Freezing one spin at a time: a lower bound for a C₁₅H₁₃ cation with two hexagons in the Hubbard model

The neutral parent is C₁₅H₁₃, with the SMILES C=Cc1ccc([CH]c2ccccc2)cc1. Its 15 carbons, numbered in that order, have one π orbital each, and the 16 bonds are 1–2–…–13, 14–15, 3–15, 6–14 and 8–13. The Hamiltonian is H = −t Σ hᵢⱼ + U Σ nᵢ↑nᵢ↓, where hᵢⱼ = Σσ (c†ᵢσ cⱼσ + h.c.) hops along a bond. Here t = 1 and U = 1, so energies are in units of t.

We bound E₀, the lowest energy of this finite lattice model with 14 π electrons, from below using only 15×15 matrices.

Bounds are rounded outwards (lower ones down, upper ones up), unless marked “about”. Gaps and percentages come from the printed numbers.

The Hückel levels are ±2.269, ±2.070, ±1.622, ±1.181, ±1 (twice), ±0.737 and 0, so 14 free electrons close a shell below a gap of 0.737. Minimizing the one-body part and the interaction separately gives about −19.76. From above, the best determinant found gives −16.466 and a matrix-product state of bond dimension 200 gives E₀ ≤ −16.717, a correlation energy of 0.251.

Every multiplet has a state with seven electrons of each spin. Write H = H↑ + H↓, where H↑ has the up spins' one-body terms and half of the interaction. The down electrons don't move in H↑ (a Falicov–Kimball model), so its minimum is found by freezing them on seven atoms, raising those by 0.5, and filling the lowest seven levels. H↓ has the same minimum. There are 6,435 patterns, in 2,399 symmetry classes, and all were bounded in interval arithmetic in 0.2 s. These are the lowest eight and the highest two. A bond is cut if just one of its ends holds a frozen electron.

frozen on | equivalent patterns | bonds cut | moving electrons there | energy ≥
{1, 5, 7, 9, 11, 13, 14} | 1 | 13 | 2.41 | −8.5169
{1, 3, 5, 7, 9, 13, 14} | 1 | 14 | 2.43 | −8.5142
{1, 3, 5, 7, 9, 11, 13} | 2 | 14 | 2.43 | −8.5132
{1, 3, 5, 7, 9, 11, 14} | 2 | 14 | 2.43 | −8.5125
{3, 5, 7, 9, 11, 13, 14} | 1 | 15 | 2.46 | −8.5047
{2, 5, 7, 9, 11, 13, 14} | 1 | 14 | 2.47 | −8.4926
{1, 3, 5, 7, 9, 12, 14} | 2 | 14 | 2.50 | −8.4853
{1, 4, 7, 9, 11, 13, 14} | 2 | 13 | 2.50 | −8.4837
{6, 8, 9, 10, 11, 12, 13} | 1 | 4 | 3.14 | −8.2488
{1, 2, 4, 5, 6, 14, 15} | 1 | 4 | 3.14 | −8.2485

With {1, 5, 7, 9, 11, 13, 14} frozen, the filled levels are −2.104, −1.886, −1.453, −0.961, −0.781 (twice) and −0.550, and the next is 0.449. Before rounding, the filled levels add up to the table's first energy, so E₀ ≥ 2×(−8.5169) = −17.0338. That closes 90% of the distance from −19.76 to the upper bound and leaves 126% of the correlation energy.

Nothing yet makes the frozen and the moving electrons share one density, as the two spins do at Sᶻ = 0 in any multiplet. Adding Σ wᵢ(nᵢ↑ − nᵢ↓) to H↑ and subtracting it from H↓ leaves H unchanged, and keeps the halves mirror images. A moving electron now pays wᵢ and a frozen one −wᵢ. The table gives mean densities per spin and atom for the pattern above, each rounded on its own, and tuned values of w, with w₁ = 0.

equivalent atoms | frozen | moving | trial state | w
1 | 1 | 0.33 | 0.46 | 0
2 | 0 | 0.60 | 0.49 | 0.02
3 | 0 | 0.46 | 0.46 | 0.01
4, 15 | 0 | 0.58 | 0.49 | 0.02
5, 14 | 1 | 0.37 | 0.46 | 0.01
6 | 0 | 0.58 | 0.49 | 0.03
7 | 1 | 0.26 | 0.35 | −0.04
8 | 0 | 0.58 | 0.49 | 0.03
9, 13 | 1 | 0.36 | 0.46 | 0.01
10, 12 | 0 | 0.60 | 0.49 | 0.03
11 | 1 | 0.37 | 0.46 | 0.01

lowest patterns now | bonds cut | filled levels' sum ≥ | Σw over the pattern | energy ≥
{1, 3, 5, 8, 10, 12, 14} | 15 | −8.2995 | 0.12 | −8.4195
{1, 3, 5, 7, 10, 12, 14} | 14 | −8.3689 | 0.05 | −8.4189
{1, 5, 7, 8, 10, 12, 14} | 12 | −8.3439 | 0.07 | −8.4139
{3, 5, 7, 8, 10, 12, 14} | 14 | −8.3335 | 0.08 | −8.4135
{1, 3, 5, 7, 8, 10, 12} | 13 | −8.3416 | 0.07 | −8.4116
{2, 5, 7, 8, 10, 12, 14} | 13 | −8.3208 | 0.09 | −8.4108

So E₀ ≥ 2×(−8.4195) = −16.8390, and the gap shrinks by 61%, to 49% of the correlation energy. For other U and electron numbers N the same steps give:

U | N | a lowest pattern at w = 0 | bonds cut | E₀ ≥ | with tuned w | E₀ ≤ (determinant)
−4 | 14 | {2, 4, 6, 8, 10, 12, 15} | 16 | −38.604 | −38.238 | −35.436
0.5 | 14 | {1, 5, 7, 9, 11, 13, 14} | 13 | −18.317 | −18.203 | −18.110
2 | 14 | {1, 5, 7, 9, 11, 13, 14} | 13 | −14.898 | −14.530 | −13.184
4 | 14 | {1, 5, 7, 9, 11, 13, 14} | 13 | −11.938 | −11.418 | −8.298
8 | 14 | {1, 5, 7, 9, 11, 13, 14} | 13 | −8.832 | −8.281 | −4.955
16 | 14 | {1, 5, 7, 9, 11, 13, 14} | 13 | −6.443 | −6.050 | −3.239
1 | 12 | {1, 2, 4, 7, 9, 15} | 9 | −16.547 | −16.241 | −15.797
1 | 16 | {2, 3, 4, 6, 8, 10, 12, 15} | 13 | −16.034 | −15.839 | −15.466